Pair binding on a seven-site cluster with 12 bonds in the repulsive Hubbard model, over a range of U

The seven sites have one orbital each, and the 12 bonds are 1–2–3–4–5, 6–7, 1–3, 1–4, 1–5, 2–4, 2–5, 2–6 and 3–5. The Hamiltonian is H = −t Σ hᵢⱼ + U Σ nᵢ↑nᵢ↓, where hᵢⱼ = Σσ (c†ᵢσ cⱼσ + h.c.) hops along a bond. Here t = 1, so energies are in units of t.

E(N) is the lowest energy of this finite model with N electrons, and Δ = E(6) + E(4) − 2E(5) is negative when a pair binds. What is its sign throughout 6 ≤ U ≤ 16?

Lower bounds are rounded down, and intervals where Δ's sign is proved are rounded inwards. Percentages come from the printed intervals.

The one-electron levels are −4.055, −1.161, 0.493, 1 (three times) and 1.723, so five free electrons leave an open shell, with one in the orbital at 0.493. Values on a grid prove nothing in between, but each E is a minimum of functions linear in U, and so is concave. It therefore lies above the chord through any two lower bounds, between their points, and below the straight line ⟨H(U)⟩ of any one trial state, whose slope is that state's number of doubly occupied sites. The lower bounds below come from verified Cholesky factorizations (the numbers of multiplets are 441 for N = 4, 735 for N = 5 and 1225 for N = 6; 0.6 s in all), and the lines from the lowest state at each point, rounded upwards.

U | E(4) ≥ | line above E(4) | E(5) ≥ | line above E(5) | E(6) ≥ | line above E(6)
6 | −8.2591 | −9.3253 + 0.1778U | −6.5666 | −7.961 + 0.2325U | −4.9634 | −6.6553 + 0.282U
8 | −7.9587 | −8.9742 + 0.127U | −6.1770 | −7.4799 + 0.1629U | −4.4904 | −6.0733 + 0.1979U
10 | −7.7389 | −8.6899 + 0.0952U | −5.8978 | −7.093 + 0.1196U | −4.1514 | −5.6007 + 0.145U
12 | −7.5712 | −8.4578 + 0.0739U | −5.6891 | −6.7819 + 0.0911U | −3.8987 | −5.2187 + 0.1101U
16 | −7.3323 | −8.1048 + 0.0483U | −5.3994 | −6.3202 + 0.0576U | −3.5502 | −4.6519 + 0.0689U

The lines above the mean of E(4) and E(6) from U = 12 and 16 meet at U ≈ 13.7695, at a height of −5.5715. The rival chord, under E(5), is at −5.5609 there and clears both ends too, so Δ < 0 on that whole interval. The points were chosen one at a time, each near the middle of a long stretch that was still open. Using every interval's chords and the lines from its two ends, they decide this much:

point added | proved | share of the range left open
6 and 16 | Δ < 0 on (6, 6.39) and (15.29, 16) | 89%
12 | Δ < 0 on (6, 6.52) and (11.17, 16) | 47%
8 | Δ < 0 on (6, 9.16) and (10.5, 16) | 13%
10 | Δ < 0 on (6, 16) | 0%

Repulsion alone thus binds a pair here: at U = 8, two copies of the cluster gain at least 0.0943 (in units of t) by holding 4 and 6 electrons instead of 5 each.